Exactly solvable pieces for the SU(4) Heisenberg model on the anisotropic kagome lattice, J = (1/2, 1)

SU(4) spins, each with four colours, sit on the infinite anisotropic kagome lattice. Its 2D cell has three sites (A, B1, B2), and B1(0,1) is B1 shifted by (0,1) cells. Each cell's six bonds form two symmetry classes:
class 1, J₁ = 1/2: A–B1, A–B1(0,1), A–B2, A–B2(−1,1) (making a connected net)
class 2, J₂ = 1: B1–B2, B1–B2(−1,0) (making chains)
H = Σ J Pᵢⱼ counts each bond once, and Pᵢⱼ swaps two sites' colours. Bound the ground-state energy per site, e.

Decimal bounds are rounded outwards (lower ones down, upper ones up). Gaps and percentages come from the printed numbers.

Let pₖ be the mean of ⟨P⟩ over class k. The classes have 4/3 and 2/3 bonds per site, so e = (2/3)p₁ + (2/3)p₂. An operator inequality on a small piece, averaged over its symmetry copies, constrains p₁ and p₂ in any state. Minimizing e under such constraints gives a lower bound. A piece's sites are numbered as listed. The sum C of all swaps within a set equals Σ (column − row) over the boxes of its Young diagram, which has at most four rows, and subsets' diagrams combine by the Littlewood–Richardson rule. Diagrams are given by row lengths, in the order of the C terms.

Single bonds allow −1 ≤ p₁, p₂ ≤ 1, so e ≥ −4/3, with the optimum p = (−1, −1).

Stars.
(a) On the four-arm star {B1, A, B2, A(0,−1), B2(−1,0)}, P₁₂+P₁₃+P₁₄+P₁₅ = C(1…5) − C(2…5) has minimum −3, at [2,1³] [2,1,1] (C = −5, −2), and next −2, for example at [2,2,1] [2,2] (C = −2, 0). Its bonds 1–2, 1–4 (class 1) and 1–3, 1–5 (class 2) give 2p₁ + 2p₂ ≥ −3, which the last optimum's −4 violates.
By (a), e = (1/3)(2p₁ + 2p₂) ≥ −1, now at p = (−3/4, −3/4).

Simplices gain nothing, as p = (−3/4, −3/4) still satisfies the one inequality kept for these pieces: 2p₁ + p₂ ≥ −3, from equal weights on the triangle {A, B1, B2}.

Pieces with weighted inner bonds gain nothing, as p = (−3/4, −3/4) still satisfies all 10 inequalities kept for these pieces, which aren't listed here.

Trial states give upper bounds.
A group of n sites, antisymmetrized in n colours, has P = −1 inside. Between groups of n and m sites with s colours in common, ⟨P⟩ = s/(nm).
Colour {A, B1(0,1), B2(−1,1)} with 1,2,3, {B1, A(0,−1), B2(−1,0)} with 2,3,4 and {B2, B1(1,0), A(1,−1)} with 1,2,4, and repeat by (1,1) and (1,−2). Then p₁ = (6 × (−1) + 6 × 2/9)/12 = −7/18 and p₂ = (3 × (−1) + 3 × 2/9)/6 = −7/18, so e ≤ −14/27 < −0.5185.
Colour {A, B1(0,1), B2(0,1), B2(−1,1)} with 1,2,3,4, {B1, B2, B1(1,0), A(1,−1)} with 1,2,3,4 and {A(0,1), B1(0,2), A(−1,2), B2(−1,2)} with 1,2,3,4, and repeat by (2,−2) and (1,1). Then p₁ = (7 × (−1) + 9 × 1/4)/16 = −19/64 and p₂ = (5 × (−1) + 3 × 1/4)/8 = −17/32, so e ≤ −53/96 < −0.5520.
Random colours have e = 1/3, and the second state gains 85/96 on that.

Each row keeps the pieces above it, except in the last column. Gaps run from the exact fractions above to the −53/96 of the second state, relative to that gain.
pieces added | inequalities kept for these pieces (the strongest for each left side) | e ≥ | gap | e ≥ from these and single bonds
single bonds | 4 | −1.3334 | 88% | −1.3334
stars | 5 | −1.0000 | 51% | −1.0000
simplices | 1 | −1.0000 | 51% | −1.3334
pieces with weighted inner bonds | 10 | −1.0000 | 51% | −1.3334
Of the inequalities kept in all rows together, 14 aren't printed above, as no bound in the table needs them.

So −1.0000 ≤ e ≤ −0.5520. With e ≤ −53/96, single bonds and the lettered inequalities force p₁ ≤ 0.172; p₂ ≤ 0.172.

Varying J₁ alone also uses:
  4p₁ ≥ −3, from equal weights on the four-arm star {A, B1, B2, B1(0,1), B2(−1,1)}
The bound is then a broken line:
J₁ | optimal p | e ≥
0 to 1/2 | (−1/2, −1) | −2/3 − (2/3)J₁
1/2 to 2 | (−3/4, −3/4) | −1/2 − J₁